A sum of squares for free fermions on a graph of six sites and seven bonds

The c are fermion operators, and n = c†c. There are N particles. Enclose the lowest eigenvalue E₀ of
  (a) H = −n₂ − n₅ − (2c†₁c₂ + 2c†₂c₃ + 2c†₂c₄ + 2c†₂c₅ + 2c†₃c₅ + 2c†₄c₅ + 2c†₅c₆ + h.c.); N = 4
  (b) H = −2n₁ − 2n₆ − (c†₁c₂ + c†₂c₃ − 2c†₂c₄ − 2c†₂c₅ + c†₃c₅ − 2c†₄c₅ + c†₅c₆ + h.c.); N = 4

Bounds are rounded outwards (lower ones down, upper ones up). Unless stated otherwise, percentages come from the rounded numbers as printed.

(a) The aim is to write the energy as a constant plus squares A†A, whose means cannot be negative. H is unchanged by complex conjugation and the site permutations (3 4) and (1 6)(2 5). Average the ground state over the group that these generate, and write ≃ between operators that then have equal means. Then H ≃ −2n₂ − 8c†₁c₂ − 16c†₂c₃ − 4c†₂c₅. Take
  A₁ = 6c₁ − 7c₂ + 4c₃ + 5c₄
    A₁†A₁ = 36n₁ + 49n₂ + 16n₃ + 25n₄ − (42c†₁c₂ − 24c†₁c₃ − 30c†₁c₄ + 28c†₂c₃ + 35c†₂c₄ − 20c†₃c₄ + h.c.) ≃ 36n₁ + 49n₂ + 41n₃ − 84c†₁c₂ + 108c†₁c₃ − 126c†₂c₃ + 40c†₃c₄
  A₂ = 11c†₂ + 6c†₃ + 11c†₄ + 11c†₅
    A₂†A₂ = 399 − 121n₂ − 36n₃ − 121n₄ − 121n₅ − (66c†₂c₃ + 121c†₂c₄ + 121c†₂c₅ + 66c†₃c₄ + 66c†₃c₅ + 121c†₄c₅ + h.c.) ≃ 399 − 242n₂ − 157n₃ − 748c†₂c₃ − 242c†₂c₅ − 132c†₃c₄
  A₃ = 9c†₁ + 7c†₂ − 3c†₃ + 5c†₄
    A₃†A₃ = 164 − 81n₁ − 49n₂ − 9n₃ − 25n₄ − (63c†₁c₂ − 27c†₁c₃ + 45c†₁c₄ − 21c†₂c₃ + 35c†₂c₄ − 15c†₃c₄ + h.c.) ≃ 164 − 81n₁ − 49n₂ − 34n₃ − 126c†₁c₂ − 36c†₁c₃ − 28c†₂c₃ + 30c†₃c₄
  (Σn − 4) ≃ −4 + 2n₁ + 2n₂ + 2n₃, whose mean is 0
Let W = A₁†A₁ + A₂†A₂ + 3A₃†A₃ + 109(Σn − 4), and compare it with the energy term by term:
operator | coefficient in W | in 60H
c†₁c₂ | −84 + 3·(−126) = −462 | −480
c†₂c₃ | −126 − 748 + 3·(−28) = −958 | −960
c†₂c₅ | −242 | −240
n₂ | 49 − 242 + 3·(−49) + 109·2 = −122 | −120
n₁ | 36 + 3·(−81) + 109·2 = 11 | 0
c†₁c₃ | 108 + 3·(−36) = 0 | 0
n₃ | 41 − 157 + 3·(−34) + 109·2 = 0 | 0
c†₃c₄ | 40 − 132 + 3·30 = −2 | 0
1 | 399 + 3·164 + 109·(−4) = 455 | 0
So 60H ≃ W − 455 − 11n₁ + 2n₂ − 18c†₁c₂ − 2c†₂c₃ + 2c†₂c₅ + 2c†₃c₄. As ⟨W⟩ ≥ 0 and products of n's have means in [0, 1] and the other terms in [−½, ½], E₀ ≥ (−455 − 11 − 9 − 1 − 1 − 1)/60 = −239/30 ≥ −7.9667.

For an upper bound, take the state (unnormalized; a ket lists its sites' occupations, and its own creation operators stand in the order of those sites):
  3|111010⟩ + 4|111001⟩ − 3|110110⟩ − 4|110101⟩ − 5|101110⟩ − 7|101101⟩ − 4|101011⟩ + 4|100111⟩ − 3|011110⟩ − 5|011101⟩ − 3|011011⟩ + 3|010111⟩ on sites 1, 2, 3, 4, 5 and 6, with ⟨c†₁c₂⟩ = ⟨c†₅c₆⟩ = 37/104, ⟨c†₂c₃⟩ = ⟨c†₂c₄⟩ = ⟨c†₃c₅⟩ = ⟨c†₄c₅⟩ = 43/208, ⟨c†₂c₅⟩ = 2/13, ⟨n₂⟩ = ⟨n₅⟩ = 51/104
This gives −8·(37/104) − 16·(43/208) − 4·(2/13) = −88/13 from the hopping and −2·(51/104) = −51/52 from the site terms. So ⟨H⟩ = −31/4 = −7.75.

Hence −7.9667 ≤ E₀ ≤ −7.75, a gap of 3.2% of the energy that the trial state gains by hopping (6.769). Numerically (uncertified) E₀ ≈ −7.7785, so the lower bound has 87% of the slack. Of the unrounded lower bound's slack in the ground state, in shares rounded to add up, the squares in turn hold 15%, 1%, 5%, and the leftover terms 79%.

(b) H is unchanged by complex conjugation and the site permutation (1 6)(2 5). Average the ground state over the group that these generate, and write ≃ between operators that then have equal means. Then H ≃ −4n₁ − 4c†₁c₂ − 4c†₂c₃ + 8c†₂c₄ + 4c†₂c₅. Take
  A₁ = c₁ − 4c₂ + 2c₃ − 4c₄ − 4c₅ + c₆
    A₁†A₁ = n₁ + 16n₂ + 4n₃ + 16n₄ + 16n₅ + n₆ − (4c†₁c₂ − 2c†₁c₃ + 4c†₁c₄ + 4c†₁c₅ − c†₁c₆ + 8c†₂c₃ − 16c†₂c₄ − 16c†₂c₅ + 4c†₂c₆ + 8c†₃c₄ + 8c†₃c₅ − 2c†₃c₆ − 16c†₄c₅ + 4c†₄c₆ + 4c†₅c₆ + h.c.) ≃ 2n₁ + 32n₂ + 4n₃ + 16n₄ − 16c†₁c₂ + 8c†₁c₃ − 16c†₁c₄ − 16c†₁c₅ + 2c†₁c₆ − 32c†₂c₃ + 64c†₂c₄ + 32c†₂c₅ − 16c†₃c₄
  A₂ = c†₃ − 2c†₄ + 2c†₅ − 3c†₆
    A₂†A₂ = 18 − n₃ − 4n₄ − 4n₅ − 9n₆ + (2c†₃c₄ − 2c†₃c₅ + 3c†₃c₆ + 4c†₄c₅ − 6c†₄c₆ + 6c†₅c₆ + h.c.) ≃ 18 − 9n₁ − 4n₂ − n₃ − 4n₄ + 12c†₁c₂ + 6c†₁c₃ − 12c†₁c₄ − 4c†₂c₃ + 8c†₂c₄ + 4c†₃c₄
  A₃ = 3c†₁ + 3c†₂ + c†₃ − 2c†₄ − c†₅
    A₃†A₃ = 24 − 9n₁ − 9n₂ − n₃ − 4n₄ − n₅ − (9c†₁c₂ + 3c†₁c₃ − 6c†₁c₄ − 3c†₁c₅ + 3c†₂c₃ − 6c†₂c₄ − 3c†₂c₅ − 2c†₃c₄ − c†₃c₅ + 2c†₄c₅ + h.c.) ≃ 24 − 9n₁ − 10n₂ − n₃ − 4n₄ − 18c†₁c₂ − 6c†₁c₃ + 12c†₁c₄ + 6c†₁c₅ − 4c†₂c₃ + 8c†₂c₄ + 6c†₂c₅ + 4c†₃c₄
Let W = 3A₁†A₁ + 4A₂†A₂ + 8A₃†A₃:
operator | in W | in 36H
c†₁c₂ | 3·(−16) + 4·12 + 8·(−18) = −144 | −144
c†₂c₃ | 3·(−32) + 4·(−4) + 8·(−4) = −144 | −144
c†₂c₄ | 3·64 + 4·8 + 8·8 = 288 | 288
c†₂c₅ | 3·32 + 8·6 = 144 | 144
n₁ | 3·2 + 4·(−9) + 8·(−9) = −102 | −144
c†₁c₃ | 3·8 + 4·6 + 8·(−6) = 0 | 0
c†₁c₄ | 3·(−16) + 4·(−12) + 8·12 = 0 | 0
c†₁c₅ | 3·(−16) + 8·6 = 0 | 0
c†₁c₆ | 3·2 = 6 | 0
n₂ | 3·32 + 4·(−4) + 8·(−10) = 0 | 0
n₃ | 3·4 + 4·(−1) + 8·(−1) = 0 | 0
c†₃c₄ | 3·(−16) + 4·4 + 8·4 = 0 | 0
n₄ | 3·16 + 4·(−4) + 8·(−4) = 0 | 0
1 | 4·18 + 8·24 = 264 | 0
So 36H ≃ W − 264 − 42n₁ − 6c†₁c₆. Thus E₀ ≥ (−264 − 42 − 3)/36 = −103/12 ≥ −8.5834.

For an upper bound, take the state:
  3|111001⟩ − |110110⟩ − 6|110101⟩ + 7|110011⟩ + 3|101011⟩ − 6|100111⟩ − |010111⟩ on sites 1, 2, 3, 4, 5 and 6, with ⟨c†₁c₂⟩ = ⟨c†₅c₆⟩ = 2/47, ⟨c†₂c₃⟩ = ⟨c†₃c₅⟩ = 7/47, ⟨c†₂c₄⟩ = ⟨c†₄c₅⟩ = −14/47, ⟨c†₂c₅⟩ = −15/47, ⟨n₁⟩ = ⟨n₆⟩ = 140/141
This gives −4·(2/47) − 4·(7/47) + 8·(−14/47) + 4·(−15/47) = −208/47 from the hopping and −4·(140/141) = −560/141 from the site terms. So ⟨H⟩ = −1184/141 ≤ −8.3971.

Hence −8.5834 ≤ E₀ ≤ −8.3971, a gap of 4.2% of the energy that the trial state gains by hopping (4.426). Numerically E₀ ≈ −8.4188, so the lower bound has 88% of the slack. The squares hold 19%, 1%, 23%, and the leftover terms 57%.